The Ising ferromagnet in a field on the Cairo pentagonal lattice, from its Lee–Yang zeros

The infinite Cairo pentagonal lattice has sites A to F in each cell (r₁,r₂). The bonds are A–B, A–C, A–E(0,−1), B–C(1,0), B–D, B–F(0,−1), C–E, D–E, D–F, E–F(−1,0) and their translates, where a bare letter means cell 0. Relative to all spins up, each bond of unlike spins has weight u = e^(−2βJ) = 1/2, and each down spin z = e^(−2βh) = 1/3. Bound p = lim (ln Z)/N per site.

Bounds are rounded outwards (lower ones down, upper ones up), and the table's gaps come from the printed numbers.

By Lee and Yang all zeros lie at z = e^(iθ), so p is the mean of g(x) = ½ ln(4/9 + (1/3)x) over x = 2 − 2cos θ in [0, 4], and g's derivatives alternate in sign. The cluster expansion p = Σ bₖzᵏ gives cₖ = ⟨cos kθ⟩ = −k bₖ, and then ⟨x⟩ = 2 − 2c₁, ⟨x²⟩ = 6 − 8c₁ + 2c₂, and so on.

A cell has four sites of coordination 3 and two sites of coordination 4, ten bonds, no triangles and no four-rings. Expanding the density of down spins on Weitz's tree of self-avoiding walks gives, per cell of six sites:
6b₁ = 4u³ + 2u⁴, so c₁ = −5/48
6b₂ = 2u⁴ + 8u⁵ − 4u⁶ − 8u⁷ − u⁸, so c₂ = −21/256
6b₃ = 20u⁶ − 48u⁸ − (32/3)u⁹ + 28u¹⁰ + 12u¹¹ + (2/3)u¹², so c₃ ≈ −0.06877
6b₄ = 32u⁷ + 35u⁸ − 144u⁹ − 144u¹⁰ + 192u¹¹ + 196u¹² − 64u¹³ − 88u¹⁴ − 16u¹⁵ − (1/2)u¹⁶, so c₄ ≈ −0.06184
6b₅ = 4u⁷ + 38u⁸ + 136u⁹ − 260u¹⁰ − 816u¹¹ + 512u¹² + 1680u¹³ − 212u¹⁴ − (7396/5)u¹⁵ − 278u¹⁶ + 456u¹⁷ + 200u¹⁸ + 20u¹⁹ + (2/5)u²⁰, so c₅ ≈ −0.05417
6b₆ = 20u⁸ + 40u⁹ + 308u¹⁰ − 208u¹¹ − (8614/3)u¹² − 232u¹³ + 8600u¹⁴ + (8960/3)u¹⁵ − 11820u¹⁶ − 6344u¹⁷ + (21932/3)u¹⁸ + 5456u¹⁹ − 1168u²⁰ − (5024/3)u²¹ − 380u²² − 24u²³ − (1/3)u²⁴, so c₆ ≈ −0.04972
The next cₖ are about −0.0424, −0.0356, −0.0301, −0.0234, −0.0170, −0.0112, −0.00524, −2.85×10⁻⁵.

For k = 0, 1, …, the moments mₖ = ⟨xᵏ⟩ begin 1, 53/24, 2561/384, 136877/6144, 7672577/98304, then about 281.123. The means of (4 − x)xᵏ begin 43/24, 277/128, 9009/2048, 362517/32768, then about 31.0750. These means, and the rules and series below, use the unrounded cₖ.

A Gauss, Radau or Lobatto rule replaces the spectrum by a few weighted nodes with the same moments up to order K, fixing none, one or both ends of x's range as nodes. The others are the roots of a polynomial that is orthogonal under the weight which vanishes at those ends. The rule integrates a Hermite interpolant of g, whose remainder has one sign, so rules with a node at 0 give lower bounds and the others upper bounds.
K = 1: Lobatto gives (43/96) g(0) + (53/96) g(4) ≈ −0.182 + 0.159, so p ≥ −0.023.
   Gauss gives g(53/24), so p ≤ 0.083.
K = 2: Radau gives 0.2688 g(0) + 0.7312 g(2561/848) ≈ −0.109 + 0.136, so p ≥ 0.027.
   Radau gives 0.6417 g(831/688) + 0.3583 g(4) ≈ −0.053 + 0.103, so p ≤ 0.050.
K = 3: Lobatto gives 0.18176 g(0) + 0.54116 g(2.0327) + 0.27708 g(4) ≈ −0.07370 + 0.03115 + 0.07971, so p ≥ 0.0371.
   Gauss, from the roots of 6608x² − 27833x + 17394, gives 0.4618973 g(0.7632476) + 0.5381027 g(3.448768) ≈ −0.0827499 + 0.1254500, so p ≤ 0.0428.
K = 4: Radau, from the roots of 7421440x² − 37403056x + 38089857, gives 0.13093 g(0) + 0.42623 g(1.4165) + 0.44284 g(3.6234) ≈ −0.0531 − 0.0186 + 0.1112, so p ≥ 0.0395.
   Radau, from the roots of 1676800x² − 5401168x + 2406891, gives 0.3552 g(0.5342) + 0.4270 g(2.687) + 0.2178 g(4) ≈ −0.0842 + 0.0625 + 0.0627, so p ≤ 0.0410.
K = 5: Lobatto, from the roots of x² − 4.04776x + 3.11574, gives 0.09803 g(0) + 0.34972 g(1.0338) + 0.36735 g(3.0140) + 0.1849 g(4) ≈ −0.03975 − 0.04143 + 0.06813 + 0.05319, so p ≥ 0.04014.
   Gauss, from the roots of 47284480x³ − 294568720x² + 479656812x − 148094649, gives 0.2849236 g(0.40126) + 0.3514407 g(2.08514) + 0.3636357 g(3.7433) ≈ −0.078046 + 0.022946 + 0.095643, so p ≤ 0.04055.

Gaps are relative to the last row's midpoint, p ≈ 0.0404, and some odd K are skipped.
K | p ≥ | p ≤ | gap/p
6 | 0.04031 | 0.04043 | 0.30%
7 | 0.040360 | 0.040392 | 0.079%
8 | 0.0403735 | 0.0403828 | 0.023%
10 | 0.04037849 | 0.04037930 | 0.0020%
12 | 0.040378929 | 0.040379002 | 0.00018%
13 | 0.040378959 | 0.040378982 | 5.7×10⁻⁵%
These rules and 14 exact moments took 3 s. Up to K = 1 the lower rules don't beat the trivial p ≥ 0. The cluster expansion begins 5/144 + 7/1536 + 845/995328 + 1351/7077888 ≈ 0.04032. Over a range of z, until the bounds grow wide, K = 8 gives:
z | p ≥ | p ≤
1/10 | 0.010851 | 0.010852
1/4 | 0.029036 | 0.029038
1/3 | 0.040373 | 0.040383
1/2 | 0.06651 | 0.06683
3/4 | 0.1144 | 0.1241

The magnetization is M = ⟨(8/9)/(4/9 + (1/3)x)⟩. That function's derivatives have the opposite signs, so the K = 13 rules swap sides and give 0.90506942 ≤ M ≤ 0.90507003. Using only |cₖ| ≤ 1 beyond order 13 would leave a gap of 4.3×10⁻⁸ in p, 1.9 times the one in the row K = 13.